The vertical singlet–triplet gap of methylglyoxal, by partitioning

Methylglyoxal, C₃H₄O₂, has the SMILES CC(=O)C=O, whose order numbers its heavy atoms. The conformer taken has these (x, y, z) in Å and their images under x → −x: C1 (0, −0.67, 0.96), C2 (0, −0.36, −0.51), O3 (0, −1.19, −1.40), C4 (0, 1.12, −0.92), O5 (0, 2.03, −0.12), H on C1 (0.88, −0.22, 1.44), H on C1 (0, −1.75, 1.12), H on C4 (0, 1.27, −2.02). Ĥ is the Coulomb Hamiltonian of 24 electrons (14 more are frozen) in 14 orbitals: 8a′² 9a′² 10a′² 11a′² 12a′² 13a′² 1a″² 14a′² 2a″² 15a′² 3a″² 16a′² of Hartree–Fock (RHF) in cc-pVDZ, and the lowest 2 of the 10 virtual combinations closest to the STO-3G space. Its rounded integrals define a finite-basis problem, not the continuum one. Energies are in mEh, with totals counted from E(RHF) = −265.661 Eh. The Fock levels are 8a′ −1037 (40% on C1), 9a′ −922 (35% on C4), 10a′ −765 (25% on C4), 11a′ −699 (41% on O3), 12a′ −684 (53% on O5), 13a′ −626 (34% on O3), 1a″ −622 (30% on C1), 14a′ −572 (45% on C1), 2a″ −550 (41% on O5), 15a′ −509, 3a″ −508 (48% on O3), 16a′ −420 (32% on O3), 4a″ 137 (28% on C4) and 5a″ 303 (35% on C4). Percentages are uncertified weights of orbitals on atoms and, below, of vectors in excitations i → a of the RHF determinant (only the largest are listed). The active orbitals are then relaxed to minimize the mean energy of the two states below (CASSCF), and keep their names.

Bound G = E(triplet) − E(singlet) between the lowest states of each spin in these orbitals (labels in Cs), from growing sets of perturbatively selected configurations. Bounds are rounded outwards. Widths are taken from the printed bounds; other table entries, intermediate steps and diagnostics use unrounded values.

As an exception, the bounds on G come from the printed bounds on the two energies. The Ritz bound U is rounded up.

Each set starts from the heaviest configuration in its spin's lowest state, as found by an untimed diagonalization. The kept configurations give a Ritz bound U, with residual r. Replacing Ĥ's block among the others by anything smaller gives a lower bound, as a small Schur complement. Two choices are a flat floor q, and a scaled diagonal U + κ(D − U), with D each configuration's mean energy. The best q and κ are found from that whole block, and proved by Cholesky factorizations. For small r, the scaled bound is usually about U − e₂/κ, where e₂ = Σr²/(D − U) is the second-order correction.

The singlet (1625 ¹A′ states) starts from RHF's occupations. Its largest second-order terms are 9.72 (3a″² → 4a″²), 7.17 (2a″ 3a″ → 4a″ 5a″) and 6.88 (1a″ 3a″ → 4a″ 5a″). With a residual norm of 249.28 and q = 159, the flat bound is 82.69 − √(76.31² + 249.28²) ≈ −178.1.
kept | ms | U | ‖r‖ | q | flat bound | e₂ | κ | scaled bound | state that limits κ
1 | 3600 | 6.4 | 249 | 159 | −178.1 | 59.8 | 0.26 | −140.5 | 43% 16a′² → 4a″²
6 | 1200 | −21.6 | 213 | 159 | −177.2 | 40.6 | 0.30 | −131.3 | 40% 16a′² → 4a″²
27 | 1400 | −61.1 | 107 | 294 | −92.8 | 7.00 | 0.41 | −78.6 | 27% 15a′² → 4a″²
101 | 1700 | −68.3 | 36.1 | 334 | −72.3 | 0.727 | 0.46 | −70.1 | 28% 15a′ 16a′ → 4a″²
290 | 1700 | −68.98 | 14.9 | 421 | −69.65 | 0.105 | 0.53 | −69.21 | 18% 13a′ 15a′ → 4a″²
731 | 2400 | −69.082 | 4.44 | 757 | −69.110 | 0.00851 | 0.64 | −69.099 | 9.4% 14a′² 16a′² → 4a″² 5a″²
With 290 kept, the scaled bound is 0.12 under the uncertified −69.092, and the flat one 0.56. Plain U − e₂ is no bound: with 1 kept it gives −53.4, above that −69.092.

The triplet (2070 ³A″ states) starts from 16a′ → 4a″. Left outside is a state that is 66% 15a′ → 4a″, too low for a useful κ. With a residual norm of 275.32 and q = 95, the flat bound is 123.91 − √(28.91² + 275.32²) ≈ −153.0.
kept | ms | U | ‖r‖ | q | flat bound | e₂ | κ | scaled bound | state that limits κ
1 | 1500 | 152.9 | 275 | 95 | −153.0 | – | – | – | 66% 15a′ → 4a″
7 | 2200 | 107.1 | 222 | 97 | −144.2 | – | – | – | 66% 15a′ → 4a″
32 | 2400 | 80.6 | 174 | 109 | −158.1 | 28.1 | 0.10 | −104.5 | 65% 15a′ → 4a″
120 | 3400 | 55.1 | 101 | 375 | 14.7 | 7.63 | 0.52 | 38.2 | 12% 3a″ 16a′ → 4a″²
358 | 2600 | 47.4 | 44.9 | 609 | 43.1 | 1.15 | 0.55 | 45.0 | 13% 11a′ 16a′² → 4a″² 5a″
932 | 5400 | 46.153 | 10.2 | 965 | 46.030 | 0.0495 | 0.63 | 46.069 | 9.7% 1a″ 14a′² 16a′ → 4a″² 5a″²
With 358 kept, the scaled bound is 1.1 under the uncertified 46.099, and the flat one 3.0. Plain U − e₂ is no bound: with 32 kept it gives 52.5, above that 46.099. Ignoring the signs outside the kept 358, as Gershgorin's discs do, would cut κ from 0.55 to −1.54.

Factorizations show that no other symmetry of either spin in this space falls below its bound. Row by row, with the better lower bound, G lies in [−159.4, 293.4], [−122.6, 238.4], [−43.4, 159.2], [106.5, 125.2], [113.98, 116.61] and [115.151, 115.252]. The last is [3.1334, 3.1362] eV, with a width of 0.088% of the uncertified |G| = 115.2 mEh. In this space the singlet is lower, as row 4 is the first to show.

Varying C2–C4 (moving its two sides rigidly), with new orbitals and about 45% kept:
C2–C4 | singlet | energy | triplet | energy | G
1.30 Å | ¹A′, 90% RHF's occupations | [−33.728, −33.715] | ³A″, 76% 16a′ → 4a″ | [69.769, 69.842] | [103.484, 103.570]
1.54 Å | ¹A′, 91% RHF's occupations | [−69.099, −69.082] | ³A″, 79% 16a′ → 4a″ | [46.069, 46.153] | [115.151, 115.252]
1.80 Å | ¹A′, 91% RHF's occupations | [−39.900, −39.886] | ³A″, 78% 16a′ → 4a″ | [79.272, 79.342] | [119.158, 119.242]

So G rises at each step from 1.30 Å to 1.80 Å.